Three strictly correlated electrons in a nanocrystal of 13 cubes

In continuous space, the density ρ is constant on unit cubes, listed with their lowest corners: A (1,0,0) 0.1, B (1,1,0) 0.2, C (0,0,1) 0.2, D (0,1,1) 0.3, E (1,1,1) 0.6, F (2,1,1) 0.2, G (1,2,1) 0.2, H (2,2,1) 0.1, J (0,0,2) 0.1, K (1,0,2) 0.2, L (0,1,2) 0.2, M (1,1,2) 0.4, P (2,1,2) 0.2. Pairs at distance d repel with w = 1/d. V is the least mean repulsion of any plan, a joint distribution of the 3 positions with density ρ.

Bounds on V are rounded outwards (lower ones down, upper ones up). Gaps come from the printed numbers.

With ∫rρ = (4.2, 4.2, 5.3) and ∫r²ρ = 25.20, the mean d² of a pair is at most (25.20 − 63.37/3) ≈ 4.08, which would need a fixed centre of mass. As w is falling and convex in d², V ≥ 1.485.

A plan on cell centres becomes a continuous one, with the same distances, when all particles slide together across their cells. This one gives V ≤ 1.889:
probability | cells | d² | repulsion, rounded
0.1 | AEL | 2, 6, 2 | 0.7071 + 0.4082 + 0.7071 = 1.8224
0.1 | BCM | 3, 4, 3 | 0.5774 + 0.5000 + 0.5774 = 1.6548
0.1 | BDM | 2, 4, 2 | 0.7071 + 0.5000 + 0.7071 = 1.9142
0.1 | CEP | 2, 6, 2 | 0.7071 + 0.4082 + 0.7071 = 1.8224
0.2 | DFM | 4, 2, 2 | 0.5000 + 0.7071 + 0.7071 = 1.9142
0.2 | EGK | 1, 2, 5 | 1.0000 + 0.7071 + 0.4472 = 2.1543
0.1 | EHJ | 2, 3, 9 | 0.7071 + 0.5774 + 0.3333 = 1.6178
0.1 | ELP | 2, 2, 4 | 0.7071 + 0.7071 + 0.5000 = 1.9142

For a lower bound, take any plan and round each coordinate up or down at random, independently and without bias, to a mesh of spacing h. That adds a variance of h²/6 on average, so if w″ ≤ κ the repulsion rises by at most κh²/6 for each pair and axis, or 3κh²/2 in all. Lowering 1/d to (3c² − d²)/(2c³) for d < c makes κ = 2/c³. Whatever the plan, each cell's weight goes equally to its corners, giving node occupations m. So for any potential u on the nodes, the rounded plan costs at least the mesh bound, Σmu + min(repulsion − Σu), minimized over all their configurations. For h = 1 and c = 2.2, with an optimal u rounded:
y = 0, z = 0, x = 1, 2: m = 0.0125, 0.0125; u = 0.04, 0.033
y = 1, z = 0, x = 1, 2: m = 0.0375, 0.0375; u = 0.162, 0.156
y = 2, z = 0, x = 1, 2: m = 0.025, 0.025; u = 0.156, 0.15
y = 0, z = 1, x = 0, 1, 2: m = 0.025, 0.0375, 0.0125; u = 0.094, 0.208, 0.183
y = 1, z = 1, x = 0, 1, 2, 3: m = 0.0625, 0.175, 0.1375, 0.025; u = 0.214, 0.423, 0.392, 0.158
y = 2, z = 1, x = 0, 1, 2, 3: m = 0.0375, 0.1625, 0.1625, 0.0375; u = 0.194, 0.398, 0.37, 0.15
y = 3, z = 1, x = 1, 2, 3: m = 0.025, 0.0375, 0.0125; u = 0.164, 0.15, 0
y = 0, z = 2, x = 0, 1, 2: m = 0.0375, 0.0625, 0.025; u = 0.132, 0.263, 0.237
y = 1, z = 2, x = 0, 1, 2, 3: m = 0.1, 0.25, 0.2, 0.05; u = 0.268, 0.478, 0.456, 0.206
y = 2, z = 2, x = 0, 1, 2, 3: m = 0.0625, 0.2125, 0.2125, 0.0625; u = 0.25, 0.462, 0.429, 0.196
y = 3, z = 2, x = 1, 2, 3: m = 0.025, 0.0375, 0.0125; u = 0.212, 0.196, 0.029
y = 0, z = 3, x = 0, 1, 2: m = 0.0125, 0.0375, 0.025; u = 0.037, 0.132, 0.123
y = 1, z = 3, x = 0, 1, 2, 3: m = 0.0375, 0.1125, 0.1, 0.025; u = 0.137, 0.3, 0.273, 0.073
y = 2, z = 3, x = 0, 1, 2, 3: m = 0.025, 0.075, 0.075, 0.025; u = 0.123, 0.278, 0.25, 0.082
Rounded down, Σmu is 0.9521 and the minimum is 0.3905, with particles at (1, 2, 1), (2, 2, 2) and (0, 0, 3).

Finer meshes, with upper bounds from sliding plans across cells of side h (the best of which stands for V in gap/V), give
h | nodes | c | mesh bound | 3κh²/2, rounded up | V ≥ | V ≤ | gap/V | time
1 | 45 | 2.2 | 1.342 | 0.282 | 1.060 | 1.889 | 50% | 0.03 s
1/2 | 211 | 1.9 | 1.500 | 0.110 | 1.390 | 1.663 | 16% | 0.8 s
None of these lower bounds beats the first one, from the moments.

Averages over the finest plan (uncertified):
one electron in | the others' centre | nearest neighbour
A, around (1.5, 0.5, 0.5) | (1.4, 1.6, 2.0) | 1.9
B, around (1.5, 1.5, 0.5) | (1.5, 1.4, 2.2) | 1.6
C, around (0.5, 0.5, 1.5) | (1.7, 1.7, 1.8) | 1.7
D, around (0.5, 1.5, 1.5) | (1.8, 1.4, 2.0) | 1.6
E, around (1.5, 1.5, 1.5) | (1.3, 1.4, 2.0) | 1.6
F, around (2.5, 1.5, 1.5) | (0.9, 1.3, 2.0) | 1.6
G, around (1.5, 2.5, 1.5) | (1.3, 1.0, 1.8) | 1.6
H, around (2.5, 2.5, 1.5) | (1.2, 1.2, 1.9) | 1.9
J, around (0.5, 0.5, 2.5) | (1.7, 1.6, 1.6) | 1.8
K, around (1.5, 0.5, 2.5) | (1.3, 1.7, 1.4) | 1.7
L, around (0.5, 1.5, 2.5) | (1.8, 1.4, 1.5) | 1.6
M, around (1.5, 1.5, 2.5) | (1.3, 1.4, 1.3) | 1.5
P, around (2.5, 1.5, 2.5) | (1.1, 1.4, 1.5) | 1.7